Anticommuting sets for a compass model in a field on a graph of five sites and five bonds

Each site has a spin ½ with Pauli matrices X, Y, Z, and a string is a product of these. Enclose the lowest eigenvalue E₀ of
  (a) H = −4X₁X₂ − 4Z₁Z₃ − Y₂Y₃ − 2X₃X₄ − 4Z₄Z₅ − X₁ − X₂ − X₃ − 2X₄ − X₅ − 2Z₁ − Z₂ − Z₃ − Z₄ − Z₅
  (b) H = −2X₁X₂ − 2Y₁Y₃ − Z₂Z₃ − 3X₃X₄ − 3Z₄Z₅ − X₁ − X₂ − X₃ − X₄ − X₅ − Z₁ − Z₂ − Z₃ − 2Z₄ − Z₅

Bounds are rounded outwards (lower ones down, upper ones up). Percentages come from the rounded numbers as printed.

(a) Giving each term its own lowest eigenvalue, E₀ ≥ −27. These terms anticommute:
  X₁X₂ with Z₁Z₃, Y₂Y₃, Z₁, Z₂
  Z₁Z₃ with Y₂Y₃, X₃X₄, X₁, X₃
  Y₂Y₃ with X₃X₄, X₂, X₃, Z₂, Z₃
  X₃X₄ with Z₄Z₅, Z₃, Z₄
  Z₄Z₅ with X₄, X₅
  X₁ with Z₁
  X₂ with Z₂
  X₃ with Z₃
  X₄ with Z₄
  X₅ with Z₅
A sum Σ aP of mutually anticommuting strings squares to Σ a², so it is at least −√(Σ a²). Splitting the terms into such groups,
  −X₁ − 2Z₁ ≥ −√(1 + 4) = −√5
  −X₂ − Z₂ ≥ −√(1 + 1) = −√2
  −4X₁X₂ − 4Z₁Z₃ − Y₂Y₃ ≥ −√(16 + 16 + 1) = −√33
  −X₃ − Z₃ ≥ −√(1 + 1) = −√2
  −2X₄ − Z₄ ≥ −√(4 + 1) = −√5
  −2X₃X₄ − 4Z₄Z₅ ≥ −√(4 + 16) = −2√5
  −X₅ − Z₅ ≥ −√(1 + 1) = −√2
and E₀ ≥ −3√2 − 4√5 − √33 ≥ −18.9315.

Putting a = ⟨P⟩ gives Σ⟨P⟩² ≤ 1 on any such set. These inequalities can be added with weights, even where the sets overlap. The weighted sets
  2 × {X₁, Z₁}
  2 × {X₁X₂, Z₁}
  8 × {X₁X₂, Z₁Z₃, Y₂Y₃}
  2 × {Y₂Y₃, X₂, Z₂}
  2 × {Y₂Y₃, X₃, Z₃}
  2 × {X₄, Z₄}
  2 × {X₅, Z₅}
  5 × {X₃X₄, Z₄Z₅}
  3 × {Z₄Z₅, X₄}
add up to 10⟨X₁X₂⟩² + 8⟨Z₁Z₃⟩² + 12⟨Y₂Y₃⟩² + 5⟨X₃X₄⟩² + 8⟨Z₄Z₅⟩² + 2⟨X₁⟩² + 2⟨X₂⟩² + 2⟨X₃⟩² + 5⟨X₄⟩² + 2⟨X₅⟩² + 4⟨Z₁⟩² + 2⟨Z₂⟩² + 2⟨Z₃⟩² + 2⟨Z₄⟩² + 2⟨Z₅⟩² ≤ 28. By Cauchy–Schwarz, with each squared coupling divided by its coefficient in that sum,
  ⟨H⟩² ≤ 28·(16/10 + 16/8 + 1/12 + 4/5 + 16/8 + 1/2 + 1/2 + 1/2 + 4/5 + 1/2 + 4/4 + 1/2 + 1/2 + 1/2 + 1/2) = 5159/15,
so E₀ ≥ −18.5455.

For an upper bound, take these blocks side by side (unnormalized, with Z = 1 on ↑):
  6|↑↑↑⟩ + 2|↑↑↓⟩ + 4|↑↓↑⟩ + |↑↓↓⟩ + 2|↓↑↑⟩ + |↓↑↓⟩ + 2|↓↓↑⟩ + |↓↓↓⟩ on sites 1, 2 and 3, with ⟨X₁⟩ = ⟨X₁X₂⟩ = 46/67, ⟨Z₁⟩ = 47/67, ⟨X₂⟩ = 62/67, ⟨Z₂⟩ = 23/67, ⟨X₃⟩ = 40/67, ⟨Z₃⟩ = 53/67, ⟨Z₁Z₃⟩ = 41/67, ⟨Y₂Y₃⟩ = 4/67
  7|↑↑⟩ + |↑↓⟩ + 2|↓↑⟩ + |↓↓⟩ on sites 4 and 5, with ⟨X₄⟩ = 6/11, ⟨Z₄⟩ = ⟨Z₄Z₅⟩ = 9/11, ⟨X₅⟩ = 18/55, ⟨Z₅⟩ = 51/55
A term's mean is the product of its parts' means in the blocks. This gives ⟨H⟩ = −4·(46/67) − 4·(41/67) − 4/67 − 2·(40/67)·(6/11) − 4·(9/11) − 46/67 − 62/67 − 40/67 − 2·(6/11) − 18/55 − 2·(47/67) − 23/67 − 53/67 − 9/11 − 51/55 ≤ −17.0876.

Hence −18.5455 ≤ E₀ ≤ −17.0876, a gap of 8.5% of the trial energy's depth below the spectrum's mean (at 0). Numerically (uncertified) E₀ ≈ −17.2743, so the lower bound has 87% of the slack. In the numerical ground state the sets have Σ⟨P⟩² ≈ 0.92, 0.94, 0.90, 0.96, 0.93, 0.95, 0.97, 0.83, 0.95. Equality in the bound would need, among other things, ⟨X₅⟩ ≈ 0.75, ⟨X₃X₄⟩ ≈ 0.60 and ⟨Z₂⟩ ≈ 0.75, where that state has 0.29, 0.38 and 0.38.

(b) Term by term, E₀ ≥ −22. These terms anticommute:
  X₁X₂ with Y₁Y₃, Z₂Z₃, Z₁, Z₂
  Y₁Y₃ with Z₂Z₃, X₃X₄, X₁, X₃, Z₁, Z₃
  Z₂Z₃ with X₃X₄, X₂, X₃
  X₃X₄ with Z₄Z₅, Z₃, Z₄
  Z₄Z₅ with X₄, X₅
  X₁ with Z₁
  X₂ with Z₂
  X₃ with Z₃
  X₄ with Z₄
  X₅ with Z₅
Grouping the terms,
  −X₁ − Z₁ ≥ −√(1 + 1) = −√2
  −X₂ − Z₂ ≥ −√(1 + 1) = −√2
  −2X₁X₂ − Z₂Z₃ − 2Y₁Y₃ ≥ −√(4 + 1 + 4) = −3
  −X₃ − Z₃ ≥ −√(1 + 1) = −√2
  −X₄ − 2Z₄ ≥ −√(1 + 4) = −√5
  −3X₃X₄ − 3Z₄Z₅ ≥ −√(9 + 9) = −3√2
  −X₅ − Z₅ ≥ −√(1 + 1) = −√2
and E₀ ≥ −3 − 7√2 − √5 ≥ −15.1356.

The weighted sets
  4 × {X₂, Z₂}
  1 × {X₁X₂, Z₂}
  2 × {X₁X₂, Y₁Y₃, Z₁}
  6 × {X₁X₂, Y₁Y₃, Z₂Z₃}
  4 × {Y₁Y₃, X₁, Z₁}
  5 × {Y₁Y₃, X₃, Z₃}
  5 × {X₄, Z₄}
  3 × {X₃X₄, Z₄}
  4 × {X₅, Z₅}
  12 × {X₃X₄, Z₄Z₅}
  1 × {Z₄Z₅, X₅}
add up to 9⟨X₁X₂⟩² + 17⟨Y₁Y₃⟩² + 6⟨Z₂Z₃⟩² + 15⟨X₃X₄⟩² + 13⟨Z₄Z₅⟩² + 4⟨X₁⟩² + 4⟨X₂⟩² + 5⟨X₃⟩² + 5⟨X₄⟩² + 5⟨X₅⟩² + 6⟨Z₁⟩² + 5⟨Z₂⟩² + 5⟨Z₃⟩² + 8⟨Z₄⟩² + 4⟨Z₅⟩² ≤ 47. By Cauchy–Schwarz,
  ⟨H⟩² ≤ 47·(4/9 + 4/17 + 1/6 + 9/15 + 9/13 + 1/4 + 1/4 + 1/5 + 1/5 + 1/5 + 1/6 + 1/5 + 1/5 + 4/8 + 1/4) = 8517011/39780,
so E₀ ≥ −14.6323.

For an upper bound, take these blocks side by side:
  2|↑↑⟩ + |↑↓⟩ + |↓↑⟩ + |↓↓⟩ on sites 1 and 2, with ⟨X₁⟩ = ⟨X₂⟩ = ⟨X₁X₂⟩ = 6/7, ⟨Y₁⟩ = 0, ⟨Z₁⟩ = ⟨Z₂⟩ = 3/7
  4|↑↑⟩ + |↑↓⟩ + 2|↓↑⟩ + |↓↓⟩ on sites 3 and 4, with ⟨X₃⟩ = ⟨Z₄⟩ = 9/11, ⟨Y₃⟩ = 0, ⟨Z₃⟩ = ⟨X₄⟩ = ⟨X₃X₄⟩ = 6/11
  6|↑⟩ + |↓⟩ on site 5, with ⟨X₅⟩ = 12/37, ⟨Z₅⟩ = 35/37
This gives ⟨H⟩ = −2·(6/7) − (3/7)·(6/11) − 3·(6/11) − 3·(9/11)·(35/37) − 6/7 − 6/7 − 9/11 − 6/11 − 12/37 − 3/7 − 3/7 − 6/11 − 2·(9/11) − 35/37 = −3443/259 ≤ −13.2934.

Hence −14.6323 ≤ E₀ ≤ −13.2934, a gap of 10% of the trial energy's depth below the spectrum's mean (at 0). Numerically E₀ ≈ −13.7593, so the lower bound has 65% of the slack. In the ground state the sets have Σ⟨P⟩² ≈ 0.97, 0.84, 0.83, 0.82, 0.98, 0.94, 0.93, 0.94, 0.99, 0.91, 0.73. Equality in the bound would need, among other things, ⟨X₃X₄⟩ ≈ 0.64, ⟨X₅⟩ ≈ 0.64 and ⟨Z₂Z₃⟩ ≈ 0.54, where that state has 0.53, 0.32 and 0.34.